The anatomy of a DQG certificate for triplet SiC, (8e, 8o)

The bond length is set to 1.72 Å. H is the Coulomb Hamiltonian of 8 electrons in the 8 natural orbitals of a ³B₂ CASSCF/def2-TZVP solution, with 6 inner orbitals (4 a₁, 1 b₁, 1 b₂) kept full. This finite model is defined by its integrals in double precision, and its lower bounds say nothing about the continuum.

Orbitals (C2v labels; main atomic weights):
1 (a₁): σ; C 2s 43%, Si 3s 38%
2 (a₁): mixed σ; Si 3s 46%, Si 3p 29%
3 (b₁): π; C 2p 56%, Si 3p 43%
4 (a₁): σ; C 2p 68%, C 2s 16%
5 (b₂): π; C 2p 69%, Si 3p 30%
6 (b₁): π*; Si 3p 55%, C 2p 44%
7 (b₂): π*; Si 3p 69%, C 2p 29%
8 (a₁): σ*; Si 3p 49%, C 2p 18%, C 2s 16%

The determinant Φ with occupations |22211000⟩ and unpaired spins up lies at −326.6112 hartree. E is H's lowest triplet eigenvalue, in millihartree (mEh) from there, and −E will be called the correlation energy. Which spin and symmetry blocks of the D, Q and G conditions carry the lower bound, and which squares hold its slack?

Energy bounds are rounded outwards (lower ones down, upper ones up). The gaps and percentages that follow come from the printed numbers, except the channels' shares in Φ and Ψ, which are rounded to add up to 100%.

⟨H⟩ is linear in the one- and two-electron density matrices (the moments), so its minimum under conditions that every state obeys is a lower bound, here certified in interval arithmetic. The minimizing moments are called the optimum. With annihilators a, occupations n = a†a and their total N, ⟨B†B⟩ ≥ 0 for any linear combination B of monomials aa (D), a†a† (Q) or a†a (G). For aaa (T1) or a†aa (T2), the three-electron terms cancel in ⟨B†B + BB†⟩ ≥ 0. T2′ is ⟨B†B + CC†⟩ ≥ 0, where C is of type a†aa and B adds single annihilators to it. The moments are averaged over the triplet (Φ's and Ψ's below, too), and obey the sum rules ⟨S²⟩ = 2 and ⟨X(N − 8)⟩ = 0 for X = 1 or a†a. So the 8 electrons form 9 singlet and 19 triplet pairs, as do the 8 holes. The singlet operators are P(p,q) = (a_p↑a_q↓ + a_q↑a_p↓)/√2, P(p,p) = a_p↑a_p↓ and C(p,q) = (a†_p↑a_q↑ + a†_p↓a_q↓)/√2, and the triplets are represented by R(p,q) = a_p↑a_q↑ and M(p,q) = a†_p↑a_q↓. Each condition thus splits into a singlet and a triplet channel, which are matrices with a row for each operator.

Full CI (592 ³B₂ functions) gives a state Ψ with the leading weights |22211000⟩ 0.876, |22011200⟩ 0.028, |22111100⟩ 0.017, |22110110⟩ 0.013, |21220010⟩ 0.011, |21121100⟩ 0.0088 and occupations 1.980, 1.936, 1.885, 1.015, 0.977, 0.121, 0.062, 0.025. Another triplet lies only about 7.5 mEh higher, so an optimum may resemble a mixture of states more than Ψ. Ψ proves E ≤ −99.58 and is numerically exact, so a lower bound's gap to that is its own slack. DQG gives E ≥ −158.7 in 0.2 s, a gap of 59.12 mEh, or 59% of the correlation energy.

The multipliers found write H − L = Σ w B†B, with L the bound and w ≥ 0 in mEh, up to the sum rules and the spin average. So in Φ the squares add up to −L = 158.7 mEh. These are the largest, with the leading terms of each normalized B (all such details are uncertified).
block | terms of B that annihilate Φ | its other terms | w | ⟨B†B⟩ in Φ | product
G singlet A₁ | 0.41 C(3,6) + 0.36 C(5,7) + 0.34 C(1,2) + … | 0.21 C(6,3) + 0.20 C(7,5) − 0.19 C(4,4) + 0.19 C(2,2) + 0.14 C(4,2) + … | 959 | 0.083 | 79.6
Q singlet A₁ | 0.57 P†(2,2) + 0.53 P†(1,2) + 0.48 P†(1,1) + … | 0.15 P†(7,7) + 0.12 P†(5,7) + 0.10 P†(6,6) − 0.08 P†(4,8) + 0.08 P†(8,8) | 240 | 0.046 | 11.0
D singlet A₁ | 0.61 P(7,7) + 0.56 P(6,6) + 0.44 P(8,8) + … | 0.18 P(2,2) + 0.12 P(3,3) + 0.08 P(1,1) + 0.07 P(1,4) + … | 187 | 0.054 | 10.1
Q singlet A₁ | 0.61 P†(1,2) − 0.45 P†(1,1) − 0.33 P†(4,4) + … | 0.14 P†(5,7) − 0.08 P†(4,8) − 0.08 P†(6,6) − 0.04 P†(8,8) − 0.03 P†(7,7) | 312 | 0.021 | 6.55
That is 68% of the sum.

In Ψ they add up to the gap, and the bound would be exact if every B annihilated Ψ. These are the largest there.
block | terms of B that annihilate Φ | its other terms | w | ⟨B†B⟩ in Ψ | product
G singlet A₁ | 0.41 C(3,6) + 0.36 C(5,7) + 0.34 C(1,2) + … | 0.21 C(6,3) + 0.20 C(7,5) − 0.19 C(4,4) + 0.19 C(2,2) + 0.14 C(4,2) + … | 959 | 0.0080 | 7.67
G triplet A₁ | 0.57 M(8,8) − 0.43 M(1,1) + 0.37 M(7,7) + … | −0.06 M(7,5) + 0.04 M(4,4) + 0.03 M(4,2) + 0.02 M(4,1) − 0.02 M(5,5) + … | 321 | 0.010 | 3.21
G singlet B₁ | 0.63 C(1,3) + 0.54 C(2,6) + 0.32 C(8,6) + … | 0.11 C(6,2) + 0.08 C(4,3) − 0.05 C(6,4) + 0.03 C(8,3) | 270 | 0.012 | 3.24
G triplet A₁ | 0.74 M(1,8) + 0.58 M(1,2) + 0.18 M(2,4) + … | −0.07 M(6,3) − 0.07 M(7,5) − 0.06 M(8,1) + 0.05 M(8,4) + 0.03 M(4,2) + … | 427 | 0.0071 | 3.03
That is 29% of the sum.

Each channel's share of those two sums, over all its squares before rounding, and the bound without it:
channel | rows | in Φ | in Ψ | E ≥ without it | factor on the gap
D singlet | 36 | 13% | 12% | −169.3 | ×1.18
D triplet | 28 | < 1% | 4% | −160.2 | ×1.03
Q singlet | 36 | 15% | 19% | −193.2 | ×1.58
Q triplet | 28 | < 1% | < 1% | −158.7 | ×1.00
G singlet | 64 | 65% | 45% | −1367 | ×21.4
G triplet | 64 | 7% | 20% | −176.2 | ×1.30

Without the G singlet, the optimum violates G, for example on orbitals 3, 5 [π] and 6, 7 [π*]. Take B₁ = a†₇↑a₅↑, B₂ = a†₃↑a₆↑ and B₃ = a†₃↓a₆↓.
rounded mean of | Ψ | optimum
B₁†B₁ = n₅↑(1−n₇↑) = n₅↑ − n₅↑n₇↑ | 0.479 | 0.503
B₂†B₂ = (1−n₃↑)n₆↑ = n₆↑ − n₃↑n₆↑ | 0.049 | 0.231
B₃†B₃ = (1−n₃↓)n₆↓ = n₆↓ − n₃↓n₆↓ | 0.049 | 0.231
B₁†B₂ = a†₅↑a₇↑a†₃↑a₆↑ = a†₃↑a†₅↑a₇↑a₆↑ | −0.028 | −0.374
B₁†B₃ = a†₅↑a₇↑a†₃↓a₆↓ = a†₃↓a†₅↑a₇↑a₆↓ | −0.047 | −0.374
B₂†B₃ = a†₆↑a₃↑a†₃↓a₆↓ = −a†₃↓a†₆↑a₆↓a₃↑ | 0.009 | −0.058
For B = B₁ + B₂ + B₃, the last column gives ⟨B†B⟩ = 0.503 + 0.231 + 0.231 − 2×0.374 − 2×0.374 − 2×0.058 = −0.647, against 0.445 in Ψ.

Without the Q singlet, the optimum violates Q, for example on orbital 3 [π]. For B = a†₃↑a†₃↓, B†B = (1−n₃↑)(1−n₃↓) = 1 − n₃↑ − n₃↓ + n₃↑n₃↓ has the mean 0.032 in Ψ, but −0.087 in that optimum.

Without the G triplet, the optimum violates G, for example on orbitals 1 [σ] and 2 [mixed σ]. Take B₁ = a†₁↑a₁↓ and B₂ = a†₂↑a₂↓.
rounded mean of | Ψ | optimum
B₁†B₁ = (1−n₁↑)n₁↓ = n₁↓ − n₁↑n₁↓ | 0.008 | −0.001
B₂†B₂ = (1−n₂↑)n₂↓ = n₂↓ − n₂↑n₂↓ | 0.019 | −0.008
B₁†B₂ = a†₁↓a₁↑a†₂↑a₂↓ = a†₁↓a†₂↑a₂↓a₁↑ | −0.002 | −0.025
The last column's −0.008 for B₂ is already impossible, and the cross term makes it worse. For B = B₁ + B₂, ⟨B†B⟩ = −0.001 − 0.008 − 2×0.025 = −0.059, against 0.023 in Ψ.

Without the D singlet, the optimum violates D, for example on orbitals 2 [mixed σ], 5 [π] and 7 [π*]. Take B₁ = a₂↓a₂↑, B₂ = a₅↓a₅↑ and B₃ = a₇↓a₇↑.
rounded mean of | Ψ | optimum
B₁†B₁ = n₂↑n₂↓ | 0.949 | 0.923
B₂†B₂ = n₅↑n₅↓ | 0.008 | 0.401
B₃†B₃ = n₇↑n₇↓ | 0.011 | 0.038
B₁†B₂ = a†₂↑a†₂↓a₅↓a₅↑ | −0.001 | 0.030
B₁†B₃ = a†₂↑a†₂↓a₇↓a₇↑ | −0.090 | −0.163
B₂†B₃ = a†₅↑a†₅↓a₇↓a₇↑ | 0.000 | −0.136
For B = B₁ + B₂ + 4B₃, the last column gives ⟨B†B⟩ = 0.923 + 0.401 + 16×0.038 + 2×0.030 − 8×0.163 − 8×0.136 = −0.400, against 0.411 in Ψ.

Dropping a single symmetry block of G gives these lower bounds, and factors on the gap.
symmetry | rows | singlet | triplet
A₁ | 24 | −1352 (×21.2) | −174.0 (×1.26)
A₂ | 8 | −161.8 (×1.05) | −158.7 (×1.00)
B₁ | 16 | −172.7 (×1.24) | −159.5 (×1.01)
B₂ | 16 | −173.1 (×1.24) | −159.6 (×1.02)

Adding three-index channels to DQG, one at a time:
added | rows | E ≥ | gap closed | seconds
T1 doublet | 168 | −131.3 | 46% | 0.3
T1 quartet | 56 | −153.7 | 8.5% | 0.2
T2′ doublet | 520 | −105.13 | 91% | 1.7
T2′ quartet | 224 | −142.3 | 28% | 0.4
all four | 968 | −104.70 | 91% | 2.4